Solvable potentials from below for a quartic single well

(a) A particle on the line has H = −d²/dx² + V with V = 2x⁴ − x² − 2x (ħ²/2m = 1). E₀ < E₁ < … are its levels. Bound the first levels from below, each by its own solvable potential, and enclose the spacing E₁ − E₀.
(b) As in (a), with V = 2x⁴ − x² − 4x.

Bounds are rounded outwards (lower ones down, upper ones up). Percentages and bounds on E₁ − E₀ come from the rounded numbers as printed.

(a) By the min–max principle, V ≥ V₀ + C everywhere puts each level at least C above the matching level of V₀. The best V₀ can differ for each n.

Level n = 0. The harmonic potential V₀ = 36x²/25 − 216x/125 has levels eₙ = (6/5)(2n + 1) − 324/625. Since
  V − V₀ + 1 = 2x⁴ − 61x²/25 − 34x/125 + 1 = 2(x² − 2/3)² + (17/75)(x − 3/5)² + 166/5625 ≥ 0
min–max gives E₀ ≥ 426/625 − 1 = −199/625.

Level n = 1. The harmonic potential V₀ = 25x²/9 − 50x/27 has levels eₙ = (5/3)(2n + 1) − 25/81. Since
  V − V₀ + 56/27 = 2x⁴ − 34x²/9 − 4x/27 + 56/27 = (x − 1)²[2(x + 1)² + 2/27] + 4x²/27 ≥ 0
min–max gives E₁ ≥ 380/81 − 56/27 = 212/81.

Level n = 2. The harmonic potential V₀ = 4x² − 2x has levels eₙ = 2(2n + 1) − 1/4. Since
  V − V₀ + 25/8 = 2x⁴ − 5x² + 25/8 = 2(x² − 5/4)² ≥ 0
min–max gives E₂ ≥ 39/4 − 25/8 = 53/8.

Upper bounds. The eigenvalues of H on any two-dimensional subspace, its Ritz values, lie above E₀ and E₁ in turn. Take φ = e^(−(x − 1/6)²) and the orthogonal χ = (x − 1/6)φ. Matrix elements are taken as (g, Hh) = ∫(g′h′ + Vgh). Averaging over the normalized φ², x is Gaussian with mean 1/6 and variance 1/4, so ⟨x⟩ = 1/6, ⟨x²⟩ = 5/18, ⟨x³⟩ = 7/54, ⟨x⁴⟩ = 149/648, ⟨x⁵⟩ = 653/3888 and ⟨x⁶⟩ = 3679/11664. Then
  (φ, Hφ) = ⟨2x⁴ + 3x² − 10x/3 + 1/9⟩ = 149/324 + 5/6 − 5/9 + 1/9 = 275/324
  (φ, Hχ) = ⟨2x⁵ − x⁴/3 + 3x³ − 23x²/6 − 4x/3 + 17/54⟩ = 653/1944 − 149/1944 + 7/18 − 115/108 − 2/9 + 17/54 = −35/108
  (χ, Hχ) = ⟨2x⁶ − 2x⁵/3 + 55x⁴/18 − 13x³/3 − 97x²/36 + 65x/54 + 289/324⟩ = 3679/5832 − 653/5832 + 8195/11664 − 91/162 − 485/648 + 65/324 + 289/324 = 1301/1296
  ‖χ‖² = ⟨x² − x/3 + 1/36⟩ = 5/18 − 1/18 + 1/36 = 1/4
The Ritz values solve (E − 275/324)(E − 1301/324) = 1225/2916, so E₀ ≤ 197/81 − √((19/12)² + 1225/2916) < 0.8 and E₁ ≤ 197/81 + √((19/12)² + 1225/2916) < 4.2.

So −0.4 ≤ E₀ ≤ 0.8 and 2.6 ≤ E₁ ≤ 4.2, which gives 1.8 ≤ E₁ − E₀ ≤ 4.6. Numerically (not certified) the levels are 0.62, 4.04 and 8.34, so the lower bounds −0.4, 2.6 and 6.6 miss by 30%, 42% and 51% of the first spacing.

(b) Level n = 0. The harmonic potential V₀ = 25x²/9 − 100x/27 has levels eₙ = (5/3)(2n + 1) − 100/81. Since
  V − V₀ + 19/9 = 2x⁴ − 34x²/9 − 8x/27 + 19/9 = 2(x² − 1)² + (2/9)(x − 2/3)² + 1/81 ≥ 0
min–max gives E₀ ≥ 35/81 − 19/9 = −136/81.

Level n = 1. The harmonic potential V₀ = 4x² − 4x has levels eₙ = 2(2n + 1) − 1. Since
  V − V₀ + 25/8 = 2x⁴ − 5x² + 25/8 = 2(x² − 5/4)² ≥ 0
min–max gives E₁ ≥ 5 − 25/8 = 15/8.

Level n = 2. With the same comparison to V₀ = 4x² − 4x, min–max gives E₂ ≥ 9 − 25/8 = 47/8.

Upper bounds. Take φ = e^(−7(x − 1/3)²/6) and the orthogonal χ = (x − 1/3)φ. Averaging over the normalized φ², x is Gaussian with mean 1/3 and variance 3/14, so ⟨x⟩ = 1/3, ⟨x²⟩ = 41/126, ⟨x³⟩ = 95/378, ⟨x⁴⟩ = 4651/15876, ⟨x⁵⟩ = 14911/47628 and ⟨x⁶⟩ = 836639/2000376. Then
  (φ, Hφ) = ⟨2x⁴ + 40x²/9 − 206x/27 + 49/81⟩ = 4651/7938 + 820/567 − 206/81 + 49/81 = 745/7938
  (φ, Hχ) = ⟨2x⁵ − 2x⁴/3 + 40x³/9 − 82x²/9 + 22x/27 + 140/243⟩ = 14911/23814 − 4651/23814 + 1900/1701 − 1681/567 + 22/81 + 140/243 = −251/441
  (χ, Hχ) = ⟨2x⁶ − 4x⁵/3 + 14x⁴/3 − 286x³/27 + 41x²/27 + 452x/243 + 400/729⟩ = 836639/1000188 − 14911/35721 + 4651/3402 − 13585/5103 + 1681/3402 + 452/729 + 400/729 = 29149/37044
  ‖χ‖² = ⟨x² − 2x/3 + 1/9⟩ = 41/126 − 2/9 + 1/9 = 3/14
The Ritz values solve (E − 745/7938)(E − 29149/7938) = 126002/83349, so E₀ ≤ 14947/7938 − √((263/147)² + 126002/83349) < −0.2 and E₁ ≤ 14947/7938 + √((263/147)² + 126002/83349) < 4.1.

So −1.7 ≤ E₀ ≤ −0.2 and 1.8 ≤ E₁ ≤ 4.1, which gives 2.0 ≤ E₁ − E₀ ≤ 5.8. Numerically (not certified) the levels are −0.44, 3.85 and 8.20, so the lower bounds −1.7, 1.8 and 5.8 miss by 29%, 48% and 56% of the first spacing.